Casimir bounds for Mn₁₄ as a hexagonal trapezohedron

Sites 1…12 are Mn²⁺ (s = 5/2); sites 13, 14 are Mn³⁺ (s = 2). H = Σ J Sᵢ·Sⱼ over 24 bonds (model values, cm⁻¹):
J = 6 on 1–2, 1–12, 2–3, 3–4, 4–5, 5–6, 6–7, 7–8, 8–9, 9–10, 10–11, 11–12
J = −4 on 1–13, 2–14, 3–13, 4–14, 5–13, 6–14, 7–13, 8–14, 9–13, 10–14, 11–13, 12–14
Bound E₀, the lowest of its 5.4×10¹⁰ energies, by splitting H into solvable pieces.

Bounds are rounded outwards (lower ones down, upper ones up). Gaps, the slack and its shares come from the printed numbers.

If H is a sum of pieces, E₀ is at least the sum of their lowest eigenvalues. S(A) sums the spins on the sites A, so S(A)² = Σ s(s+1) + 2Σ Sᵢ·Sⱼ. Two such spins of sizes a and b, coupled to c (written a ⊗ b → c), have S(A)·S(B) = [c(c+1) − a(a+1) − b(b+1)]/2. Images are under the 24 symmetries generated by (2 12)(3 11)(4 10)(5 9)(6 8) and (1 2 3 4 5 6 7 8 9 10 11 12)(13 14).

Minimizing each bond, E₀ ≥ −12×6×(5/2)×(5/2 + 1) − 12×4×2×(5/2) = −870. That would need S₁·S(2,12) = −2×8.75 = −17.5, below its minimum −15.

A star is a site with some of its neighbours. A linear program shares the couplings among stars:
  3 S₁·S(2,12) ≥ −3×(5/2)×(5 + 1) = −45 [12 images]
  −4 S₁·S₁₃ ≥ −4×(5/2)×2 = −20 [12 images]
Pairs in several pieces get their full J: 2×3 = 6 on 1–2 (and pairs equivalent by symmetry). So E₀ ≥ −12×45 − 12×20 = −780. Bicliques such as S(1,3)·S(2,13) gain nothing.

Any state's mean energy bounds E₀ from above. A collinear state with 2, 4, 6, 8, 10, 12, 14 down satisfies every bond and gives −12×37.5 − 12×20 = −690. In a coupled state Sᵢ acts as gᵢS(A) (projection theorem), with g = 1 at first. Joining A to B adds the energy K times the product S(A)·S(B), where K = Σ J gᵢgⱼ over the bonds between them:
  Align S(1,3,5,7,9,11,13) to 17: g = 2/17 for s = 2 and 5/34 for s = 5/2, inner bonds −6×4×5 = −120.
  Align S(2,4,6,8,10,12,14) to 17: g = 2/17 for s = 2 and 5/34 for s = 5/2, inner bonds −6×4×5 = −120.
  S(1,3,5,7,9,11,13) with S(2,4,6,8,10,12,14), 17 ⊗ 17 → 0: product (0 − 306 − 306)/2 = −306, K = 12×6×(5/34)×(5/34) = 450/289, energy −8100/17.
So E₀ ≤ −2×120 − 8100/17 = −12180/17, with S = 0.

method | certified E₀ | relative gap to −744.85
24 bonds | ≥ −870.00 | 17%
+ 162 stars | ≥ −780.00 | 4.7%
+ 12 bicliques | ≥ −780.00 | 4.7%
+ mixtures of S(A)², S(B)², S(A)·S(B) on pairs, ≤ 6 connected sites, stars or bicliques (0.1 s) | ≥ −780.00 | 4.7%
SDP, ⟨O†O⟩ ≥ 0 for O linear in the spins (9 moments, <0.1 s) | ≥ −977.80 | 31%
SDP, O quadratic (231 moments, 0.4 s) | ≥ −745.95 | 0.15%
collinear | ≤ −690.00 | 7.4%
coupled | ≤ −716.47 | 3.8%
matrix-product state (80 multiplets kept, S = 0, 5 s) | ≤ −744.85 | 0

Uncertified ⟨Sᵢ·Sⱼ⟩, averaged over images, in the matrix-product state (coupled state in brackets): −7.12 (−6.62) on 1–2, 4.84 (5.00) on 1–13. The last split's slack, −744.85 + 780 = 35.15, divides among its pieces by how far their means in that state (from unrounded correlations) exceed their minima:
piece | mean | minimum | share with images
3 S₁·S(2,12) | −42.71 | −45 | 78%
−4 S₁·S₁₃ | −19.36 | −20 | 22%